Bounds on the magnetization curve of the spin-3/2 Heisenberg antiferromagnet on a bond-depleted face-centred cubic lattice, J = (1/3, 1)

Spins 3/2 sit on an infinite face-centred cubic lattice with 1/4 of its bonds removed. Its 3D cell has four sites (A1 to A4), and A2(−1,0,0) is A2 shifted by (−1,0,0) cells. Each cell's 18 bonds form two symmetry classes:
class 1, J₁ = 1/3: A1–A2, A1–A3, A1–A4, A2–A3, A2–A4, A3–A4 (making tetrahedra)
class 2, J₂ = 1: A1–A2(−1,0,0), A1–A2(0,0,1), A1–A3(0,1,0), A1–A3(0,0,1), A1–A4(−1,0,0), A1–A4(0,1,0), A2–A3(1,0,0), A2–A3(0,1,0), A2–A4(0,1,0), A2–A4(0,0,−1), A3–A4(−1,0,0), A3–A4(0,0,−1) (making a connected net)
H = Σ J Sᵢ·Sⱼ − h Σ Sᶻᵢ counts each bond once, with ħ = 1. Bound the ground-state energy per site e at every h ≥ 0, and the field h* at which all spins become polarized.

Decimal bounds and ranges are rounded outwards (lower ends down, upper ends up). Gaps come from the rounded bounds.

Let c₁, c₂ be the mean of ⟨S·S⟩ over each class, and m that of ⟨Sᶻ⟩. Then e = (1/2)c₁ + 3c₂ − hm. A piece with total spin T has Tᶻ ≤ T, so any rising line under its levels, plotted against T, is an operator inequality in Tᶻ. Averaged over the piece's symmetry copies, it holds for these means in any state. S₁, S₂, … are a piece's spins as listed, and a sum of spins shares its letter with its quantum number.

The bond A1–A2 has levels −15/4, −11/4, −3/4, 9/4 at T = 0, 1, 2, 3, so c₁ ≥ max[−15/4, 2m − 15/4, 4m − 19/4, 6m − 27/4].
The bond A1–A2(−1,0,0) likewise gives c₂ ≥ max[−15/4, 2m − 15/4, 4m − 19/4, 6m − 27/4].
(a) On the tetrahedron {A1, A3, A2(−1,0,0), A4(−1,0,0)}, T = S₁+S₂+S₃+S₄ gives S₁·S₂ + S₁·S₃ + S₁·S₄ + S₂·S₃ + S₂·S₄ + S₃·S₄ = (1/2)T(T+1) − 15/2. Its lowest level for each T is −15/2, −13/2, −9/2, −3/2, 5/2, 15/2, 27/2 at T = 0, 1, 2, 3, 4, 5, 6, and Tᶻ averages to 4m. So
  2c₁ + 4c₂ ≥ max[−15/2, 4m − 15/2, 8m − 17/2, 12m − 21/2, 16m − 27/2, 20m − 35/2, 24m − 45/2].
(b) On the six-arm star {A1, A2(−1,0,0), A2(0,0,1), A3(0,1,0), A3(0,0,1), A4(−1,0,0), A4(0,1,0)}, K = S₂+…+S₇ and T = S₁+K give S₁·K = (1/2)T(T+1) − (1/2)K(K+1) − 15/8. Its lowest level for each T is −9/2, −6, −15/2, −9, −21/2, −12, −27/2, −15, −13/2, 3, 27/2 at T = 1/2, 3/2, 5/2, 7/2, 9/2, 11/2, 13/2, 15/2, 17/2, 19/2, 21/2, and Tᶻ averages to 7m. So
  6c₂ ≥ max[−15, (119/2)m − 315/4, (133/2)m − 349/4, (147/2)m − 387/4].

Minimizing e under these, with c₁ ≤ 9/4, c₂ ≤ 9/4 and |m| ≤ 3/2, gives a broken line:
h | optimal c₁, c₂ | optimal m | e ≥
0 to 1 | 5/4, −5/2 | 0 | −55/8
1 to 2 | 7/4, −5/2 | 1/4 | −53/8 − (1/4)h
2 to 6 | 9/4, −5/2 | 3/8 | −51/8 − (3/8)h
6 to 9 | 9/4, −9/4 | 1/2 | −45/8 − (1/2)h
9 to 12 | 9/4, −3/2 | 3/4 | −27/8 − (3/4)h
12 to 15 | 9/4, −1/2 | 1 | −3/8 − h
15 to 18 | 9/4, 3/4 | 5/4 | 27/8 − (5/4)h
above 18 | 9/4, 9/4 | 3/2 | 63/8 − (3/2)h
As e is concave in h, and its slope is at least −3/2, only the corners need proof, each by a positive combination of the inequalities. For example:
  h = 0: e = (1/2)(c₁ + 2c₂) + 2c₂ ≥ −15/8 − 5 = −55/8
  h = 9: e = (−c₁) + (3/2)(c₁ + 2c₂ − 6m) ≥ −9/4 − 63/8 = −81/8
  h = 18: e = 2(c₂ − 6m) + (1/2)(c₁ + 2c₂ − 12m) ≥ −27/2 − 45/8 = −153/8

Trial states give upper bounds. In the cone state the spins have azimuth 0° at A1, 0° at A2, 0° at A3, 0° at A4, advancing by 180°, 180° and 180° per cell along the axes, and one polar angle θ. So e ≤ −(45/8) sin²θ + (63/8) cos²θ − (3/2)h cos θ, which is least at cos θ = (1/18)h, up to 1.
State 1 has all spins up: c₁ = 9/4, c₂ = 9/4 and m = 3/2, so e ≤ 63/8 − (3/2)h.

The pieces are added one at a time below. Gaps are relative to 5.625, the size of the trial energy at h = 0. The last column is what the inequalities allow once e is at most the trial energy, before that is rounded.
h | e ≥ from bonds | with (a) | with (b) | e ≤ | gap | m over its saturated value
0 | −13.125 | −7.875 | −6.875 | −5.625 (cone) | 22% | ≤ 0.34
5 | −13.125 | −8.375 | −8.250 | −6.666 (cone) | 28% | ≤ 0.55
10 | −14.625 | −10.875 | −10.875 | −9.791 (cone) | 19% | 0.22 to 0.75
15 | −17.625 | −15.375 | −15.375 | −15.000 (cone) | 6.7% | 0.58 to 0.92

Above h = 18 the lower bound equals the polarized state's energy, so h* ≤ 18. The cone is lower than that state up to h = 18. So h* = 18 exactly.